Two-electron density-matrix bounds for AsF⁺, (11e, 8o)

The bond length is set to 1.68 Å. H is the Coulomb Hamiltonian of 11 electrons in the 8 natural orbitals of a ²B₁ CASSCF/def2-SVP solution, with 15 inner orbitals (8 a₁, 1 a₂, 3 b₁, 3 b₂) kept full. This finite model is defined by its integrals in double precision, and its lower bounds say nothing about the continuum.

Orbitals (C2v labels; main atomic weights; outer means beyond the valence shells):
1 (a₁): F 2sσ
2 (a₁): As 4sσ
3 (b₁), 4 (b₂): F 2pπ
5 (a₁): σ; F 2p 77%, As 4p 19%
6 (b₁): As 4pπ
7 (a₁): σ*; As 4p 51%, F 2p 13%, non-valence 26%
8 (b₂): partly outer π

The determinant Φ with occupations |22222100⟩ and unpaired spins up lies at −2332.9246 hartree. E is H's lowest doublet eigenvalue, in millihartree (mEh) from there, and −E will be called the correlation energy. How closely does each positivity condition bound E, and what does it forbid?

Energy bounds are rounded outwards (lower ones down, upper ones up). The gaps and percentages that follow come from the printed numbers, and are rounded down where marked ≥.

⟨H⟩ is linear in the one- and two-electron density matrices (the moments), so its minimum under conditions that every state obeys is a lower bound, here certified in interval arithmetic. The minimizing moments are called the optimum. With annihilators a, occupations n = a†a and their total N, ⟨B†B⟩ ≥ 0 for any linear combination B of monomials aa (D), a†a† (Q) or a†a (G). For aaa (T1) or a†aa (T2), the three-electron terms cancel in ⟨B†B + BB†⟩ ≥ 0. With S_z = S = 1/2, the sum rules are ⟨X(N↑ − 6)⟩ = ⟨X(N↓ − 5)⟩ = ⟨XS₊⟩ = 0 for X = 1 or a†a. They fix 15 ↑↑, 30 ↑↓ and 10 ↓↓ electron pairs, and 1, 6 and 3 hole pairs. The 876 distinct moments fill blocks of these sizes.
operators | A₁ | A₂ | B₁ | B₂
D, Q, ΔS_z = 0 | 24 | 8 | 16 | 16
D, Q, ΔS_z = ±1 | 8 | 4 | 8 | 8
G, ΔS_z = 0 | 48 | 16 | 32 | 32
G, ΔS_z = ±1 | 24 | 8 | 16 | 16
T1, ΔS_z = ±1/2 | 64 | 48 | 56 | 56
T1, ΔS_z = ±3/2 | 12 | 16 | 14 | 14
T2, ΔS_z = ±1/2 | 224 | 144 | 184 | 184
T2, ΔS_z = ±3/2 | 64 | 48 | 56 | 56

H couples Φ by V = 279 mEh to a function with occupations |22211111⟩ that lies Δ = 2097 above it, so those two alone reach about Δ/2 − √(V² + Δ²/4) = −36. Full CI (252 ²B₁ functions) gives a state Ψ with the leading weights |22222100⟩ 0.966, |22211111⟩ 0.012, |22220120⟩ 0.0071, |22202102⟩ 0.0064, |22121210⟩ 0.0027, |22112201⟩ 0.0022 and occupations 1.999, 1.998, 1.994, 1.971, 1.969, 1.006, 0.033, 0.030. Ψ proves E ≤ −76.150 and is numerically exact, so a lower bound's gap to that is its own slack. Among cheaper upper bounds, CISD (57 functions) gives −72.5, CISDT (152 functions) gives −75.00 and CISDTQ (234 functions) gives −76.062, with excitations counted by orbital occupations.

In the ladder, Pauli caps each spin orbital at one electron. An eigenvalue is the least value of a condition's mean square over B with coefficients of norm 1, and the last column has those below −10⁻⁵ of the next two conditions, at each optimum.
conditions | E ≥ | gap | gap over −E | seconds | eigenvalues
D | −11642 | 11565.85 | 15188% | 0.6 | Q −4.4, G −24
D+Pauli | −8402 | 8325.85 | 10933% | 0.5 | Q −1.0, G −7.6
DQ | −377 | 300.85 | 395% | 0.6 | G −0.71, T1 −0.21
DG | −91.84 | 15.69 | 21% | 0.9 | Q −0.028, T1 −0.022
DQG | −79.62 | 3.47 | 4.6% | 1.0 | T1 −0.0018, T2 −0.0032
DQG+T1 | −78.43 | 2.28 | 3.0% | 1.9 | T2 −0.00092
DQG+T2 | −76.412 | 0.262 | 0.34% | 12 | –
DQG+T1+T2 | −76.412 | 0.262 | 0.34% | 13 | –

D alone lets orbital 2 [As 4sσ] hold 5.31 electrons, and Pauli closes 28% of the D gap.

The D+Pauli optimum violates Q, for example on orbital 2 [As 4sσ]. For B = a†₂↑a†₂↓, B†B = (1−n₂↑)(1−n₂↓) = 1 − n₂↑ − n₂↓ + n₂↑n₂↓ has the mean 0.001 in Ψ, but −0.919 in that optimum. In all, Q closes 96% of the D+Pauli gap. Imposing this inequality alone gives E ≥ −8182, or 2.7% of the gain from Q.

The DQ optimum violates G, for example on orbitals 4 [F 2pπ], 5 [σ], 7 [σ*] and 8 [partly outer π]. Take B₁ = a†₈↓a₄↓, B₂ = a†₄↑a₈↑ and B₃ = a†₅↓a₇↓.
rounded mean of | Ψ | DQ
B₁†B₁ = n₄↓(1−n₈↓) = n₄↓ − n₄↓n₈↓ | 0.985 | 0.907
B₂†B₂ = (1−n₄↑)n₈↑ = n₈↑ − n₄↑n₈↑ | 0.014 | 0.092
B₃†B₃ = (1−n₅↓)n₇↓ = n₇↓ − n₅↓n₇↓ | 0.015 | 0.085
B₁†B₂ = a†₄↓a₈↓a†₄↑a₈↑ = a†₄↑a†₄↓a₈↓a₈↑ | −0.080 | −0.284
B₁†B₃ = a†₄↓a₈↓a†₅↓a₇↓ = −a†₄↓a†₅↓a₈↓a₇↓ | −0.048 | −0.280
B₂†B₃ = a†₈↑a₄↑a†₅↓a₇↓ = −a†₅↓a†₈↑a₇↓a₄↑ | 0.009 | 0.000
For B = B₁ + 2B₂ + 2B₃, the last column gives ⟨B†B⟩ = 0.907 + 4×0.092 + 4×0.085 − 4×0.284 − 4×0.280 + 8×0.000 = −0.641, against 0.661 in Ψ. In all, G closes 99% of the DQ gap. Imposing this 3×3 block alone gives E ≥ −362, or 5.0% of the gain from G. All of G on these 4 orbitals gives E ≥ −210.4, or 56% of that gain.

The DG optimum violates Q, for example on orbitals 4 [F 2pπ] and 8 [partly outer π]. Take B₁ = a†₈↑a†₈↓ and B₂ = a†₄↑a†₄↓.
rounded mean of | Ψ | DG
B₁†B₁ = (1−n₈↑)(1−n₈↓) = 1 − n₈↑ − n₈↓ + n₈↑n₈↓ | 0.977 | 0.974
B₂†B₂ = (1−n₄↑)(1−n₄↓) = 1 − n₄↑ − n₄↓ + n₄↑n₄↓ | 0.007 | 0.004
B₁†B₂ = a₈↓a₈↑a†₄↑a†₄↓ = a†₄↑a†₄↓a₈↓a₈↑ | −0.080 | −0.097
In the last column the cross term's size exceeds the Cauchy–Schwarz limit √(0.974×0.004) = 0.062. For B = B₁ + 7B₂, ⟨B†B⟩ = 0.974 + 49×0.004 − 14×0.097 = −0.188, against 0.200 in Ψ. In all, Q closes 78% of the DG gap. Imposing this 2×2 block alone gives E ≥ −91.49, or 2.9% of the gain from Q. All of Q on these 2 orbitals gives E ≥ −91.44, or 3.3% of that gain.

The DQG optimum violates T1, for example on orbitals 2 [As 4sσ], 4 [F 2pπ] and 8 [partly outer π]. Take B₁ = a₈↓a₂↓a₂↑ and B₂ = a₈↓a₄↓a₄↑ (braces are anticommutators).
rounded mean of | Ψ | DQG
{B₁†, B₁} = n₂↑n₂↓n₈↓ + (1−n₂↑)(1−n₂↓)(1−n₈↓) = 1 − n₂↑ − n₂↓ − n₈↓ + n₂↑n₂↓ + n₂↑n₈↓ + n₂↓n₈↓ | 0.0147 | 0.0144
{B₂†, B₂} = n₄↑n₄↓n₈↓ + (1−n₄↑)(1−n₄↓)(1−n₈↓) | 0.0008 | −0.0002
{B₁†, B₂} = [n₈↓ + (1−n₈↓)]a†₂↑a†₂↓a₄↓a₄↑ = a†₂↑a†₂↓a₄↓a₄↑ | 0.0017 | 0.0030
The last column's −0.0002 for B₂ is already impossible, and the cross term makes it worse. For B = B₁ − 3B₂, ⟨B†B + BB†⟩ = 0.0144 − 9×0.0002 − 6×0.0030 = −0.0054, against 0.0117 in Ψ. In all, T1 closes 34% of the DQG gap. Imposing this 2×2 block alone gives E ≥ −79.57, or 4.2% of the gain from T1. All of T1 on these 3 orbitals gives E ≥ −79.55, or 5.9% of that gain.

The DQG optimum violates T2, for example on orbitals 5 [σ], 7 [σ*] and 8 [partly outer π]. For B = a†₈↓a₇↓a₅↓, {B†, B} = n₅↓n₇↓(1−n₈↓) + (1−n₅↓)(1−n₇↓)n₈↓ = n₈↓ + n₅↓n₇↓ − n₅↓n₈↓ − n₇↓n₈↓ has the mean 0.0014 in Ψ, but −0.0006 in that optimum. In all, T2 closes 92% of the DQG gap. Imposing this inequality alone gives E ≥ −79.60, or 0.6% of the gain from T2. All of T2 on these 3 orbitals gives E ≥ −79.47, or 4.7% of that gain.

The DQG+T1 optimum violates T2, for example on orbitals 2 [As 4sσ] and 6 [As 4pπ]. For B = a†₂↑a₆↓a₂↓, {B†, B} = (1−n₂↑)n₂↓n₆↓ + n₂↑(1−n₂↓)(1−n₆↓) = n₂↑ − n₂↑n₂↓ − n₂↑n₆↓ + n₂↓n₆↓ has the mean 0.00009 in Ψ, but −0.00012 in that optimum. In all, T2 closes 89% of the DQG+T1 gap. Imposing this inequality alone gains next to nothing. All of T2 on these 2 orbitals gains next to nothing.

The optima's moments, here and above, are uncertified. In this selection, n with no arrow counts both spins, and S is an orbital's spin.
rounded mean of | Ψ | DQG+T1+T2 | DQG+T1 | DQG | DQ
n₁ | 1.999 | 1.999 | 1.999 | 1.999 | 2.000
n₂ | 1.998 | 1.998 | 1.997 | 1.996 | 1.977
n₃ | 1.994 | 1.994 | 1.993 | 1.993 | 1.822
n₄ | 1.971 | 1.970 | 1.969 | 1.968 | 1.816
n₅ | 1.969 | 1.969 | 1.968 | 1.967 | 1.829
n₆ | 1.006 | 1.006 | 1.007 | 1.009 | 1.179
n₇ | 0.033 | 0.033 | 0.034 | 0.035 | 0.191
n₈ | 0.030 | 0.030 | 0.032 | 0.033 | 0.186
a†₇↑a†₇↓a₅↓a₅↑ | −0.084 | −0.085 | −0.087 | −0.088 | −0.272
a†₈↑a†₈↓a₄↓a₄↑ | −0.080 | −0.081 | −0.082 | −0.084 | −0.284
a†₇↑a†₇↓a₂↓a₂↑ | −0.019 | −0.019 | −0.024 | −0.030 | −0.042
S₅·S₇ | −0.011 | −0.011 | −0.011 | −0.011 | 0.000
S₄·S₈ | −0.010 | −0.010 | −0.011 | −0.010 | −0.006

So −76.412 ≤ E ≤ −76.150. CISD provably holds at least 72.5/79.62 ≥ 91.0% of the correlation energy by DQG, and 72.5/76.412 ≥ 94.8% by DQG+T1+T2.